Does a stack of three dielectric layers reflect at every angle up to 90°?

An infinite stack of period 1 has thicknesses d = 0.4, 0.4 and 0.2 and permittivities ε = 10, 20 and 2. Let ν be the period over the vacuum wavelength, and λ = (2πν)². Light that has angle θ in vacuum obeys −(p u′)′ = λ w u, with p = 1 and w = ε − sin²θ for TE waves, or p = 1/ε and w = 1 − sin²θ/ε for TM waves. The first gap runs from ν₁ to ν₂. Is any frequency in it for both polarizations and all θ ≤ 90°?

Bounds are rounded outwards (lower ones down, upper ones up). Percentages come from the printed numbers.

As θ grows w falls, so by min–max every edge rises, and only ν₂ at 0° and ν₁ at 90° matter. At 0° the two polarizations have the same bands, so start there with TE. The edges are the two lowest antiperiodic eigenvalues λⱼ = 1/xⱼ, and by Hadamard's theorem the period's transfer matrix has (2 + tr T)/4 = Π(1 − λxⱼ). A layer with r = d/p, m = wd and φ² = λrm multiplies (u, pu′) by [[cos φ, r sin φ/φ], [−λm sin φ/φ, cos φ]]. The running product T is a power series with exact rational coefficients, shown here cut short and rounded:

through layer | r | m | T₁₁ | T₁₂ | T₂₁ | T₂₂
1 | 0.4 | 4 | 1 − 0.8λ + 0.10667λ² | 0.4 − 0.10667λ | −4λ + 1.0667λ² | 1 − 0.8λ + 0.10667λ²
2 | 0.4 | 8 | 1 − 4λ + 3.0933λ² | 0.8 − 1.28λ | −12λ + 18.133λ² | 1 − 5.6λ + 4.3733λ²
3 | 0.2 | 0.4 | 1 − 6.44λ + 6.9123λ² | 1 − 2.4347λ | −12.4λ + 20.219λ² | 1 − 5.96λ + 5.1139λ²

The full, unrounded product has
(2 + tr T)/4 ≈ 1 − 3.1 λ + 3.006533 λ² − 1.151539 λ³ + 0.2338723 λ⁴ − 0.02935184 λ⁵ + …

The xⱼ are the Green's operator's eigenvalues, all positive, and Newton's identities give its traces sₙ = Σ xⱼⁿ:
s₁ = Σr Σm/4 = 1×12.4/4 = 3.1
s₂ ≈ 3.1 s₁ − 3.006533 × 2 ≈ 3.596934
s₃ ≈ 3.1 s₂ − 3.006533 s₁ + 1.151539 × 3 ≈ 5.284860
s₄ ≈ 3.1 s₃ − 3.006533 s₂ + 1.151539 s₁ − 0.2338723 × 4 ≈ 8.203047
s₅ ≈ 3.1 s₄ − 3.006533 s₃ + 1.151539 s₂ − 0.2338723 s₁ + 0.02935184 × 5 ≈ 13.10410

Since x₁ ≤ s₁, ν₁ ≥ 0.0903 (Lyapunov, Krein). The ratio sₙ/sₙ₋₁ bounds x₁ from below, being a weighted mean of the xⱼ. Likewise the roots of (s₃ − xs₂)(s₅ − xs₄) = (s₄ − xs₃)² are Ritz values, and bound x₁ and x₂ from below. From these s₂ to s₅, x² − 2.40003x + 1.24572 ≈ 0, so x₁ ≥ 1.6408 and x₂ ≥ 0.759. Each leaves less of s₅ for the other: x₁⁵ + x₂⁵ ≤ s₅, with x₂ ≤ x₁, gives x₁ ≤ 1.6665 and x₂ ≤ 1.04. The exact traces confirm all four. Without rounding, in terms of ν = 1/(2π√x), and ending at other traces, against a true gap of about 0.04437 (uncertified, from the roots of 2 + tr T):

last trace | ν₁ | ν₂ | share of the gap proved
1 | ≥ 0.0903 | ≥ 0.127 | none
2 | [0.115, 0.148] | ≥ 0.137 | none
3 | [0.120, 0.132] | ≥ 0.140 | 18.0%
4 | [0.1223, 0.1270] | [0.145, 0.296] | 40.6%
5 | [0.12328, 0.12425] | [0.156, 0.183] | 71.6%
6 | [0.123574, 0.123675] | [0.1649, 0.1701] | 92.9%
7 | [0.1236075, 0.1236164] | [0.16744, 0.16831] | 98.8%
8 | [0.1236104, 0.1236113] | [0.16788, 0.16804] | 99.8%
9 | [0.1236107, 0.1236109] | [0.167963, 0.167988] | 99.96%

For TM at 90°:

through layer | r | m | T₁₁ | T₁₂ | T₂₁ | T₂₂
1 | 4 | 0.36 | 1 − 0.72λ + 0.0864λ² | 4 − 0.96λ | −0.36λ + 0.0864λ² | 1 − 0.72λ + 0.0864λ²
2 | 8 | 0.38 | 1 − 5.12λ + 3.7163λ² | 12 − 16.853λ | −0.74λ + 1.0997λ² | 1 − 3.76λ + 2.7008λ²
3 | 0.4 | 0.1 | 1 − 5.436λ + 4.2606λ² | 12.4 − 18.6λ | −0.84λ + 1.6272λ² | 1 − 4.98λ + 4.4694λ²

The full, unrounded product has
(2 + tr T)/4 ≈ 1 − 2.604 λ + 2.18250 λ² − 0.729181 λ³ + 0.130064 λ⁴ − 0.0143974 λ⁵ + …

s₁ = Σr Σm/4 = 12.4×0.84/4 = 2.604
s₂ ≈ 2.604 s₁ − 2.18250 × 2 ≈ 2.41582
s₃ ≈ 2.604 s₂ − 2.18250 s₁ + 0.729181 × 3 ≈ 2.79511
s₄ ≈ 2.604 s₃ − 2.18250 s₂ + 0.729181 s₁ − 0.130064 × 4 ≈ 3.38447
s₅ ≈ 2.604 s₄ − 2.18250 s₃ + 0.729181 s₂ − 0.130064 s₁ + 0.0143974 × 5 ≈ 4.20770

From these s₂ to s₅, x² − 1.9390x + 0.84247 ≈ 0, so x₁ ≥ 1.2816 and x₂ ≥ 0.657. Then x₁ ≤ 1.3251 and x₂ ≤ 0.945. The exact traces confirm all four. Without rounding, in terms of ν = 1/(2π√x), and ending at other traces, against a true gap of about 0.03665:

last trace | ν₁ | ν₂ | share of the gap proved
1 | ≥ 0.0986 | ≥ 0.139 | none
2 | [0.127, 0.166] | ≥ 0.151 | none
3 | [0.134, 0.148] | ≥ 0.153 | 13.6%
4 | [0.1366, 0.1440] | [0.156, 0.351] | 32.7%
5 | [0.1382, 0.1406] | [0.163, 0.197] | 61.1%
6 | [0.13901, 0.13931] | [0.1725, 0.1785] | 90.6%
7 | [0.139117, 0.139146] | [0.17524, 0.17616] | 98.5%
8 | [0.1391276, 0.1391302] | [0.17570, 0.17584] | 99.8%
9 | [0.1391285, 0.1391289] | [0.175768, 0.175789] | 99.97%

So ν₁ at 90° lies in [0.1391285, 0.1391289] for TM, and nine traces likewise put it in [0.12752, 0.12753] for TE, against [0.167963, 0.167988] for ν₂ at 0°. Hence 0.1391289 < ν < 0.167963 is in the gap throughout, which is 65% of the gap proved at 0°.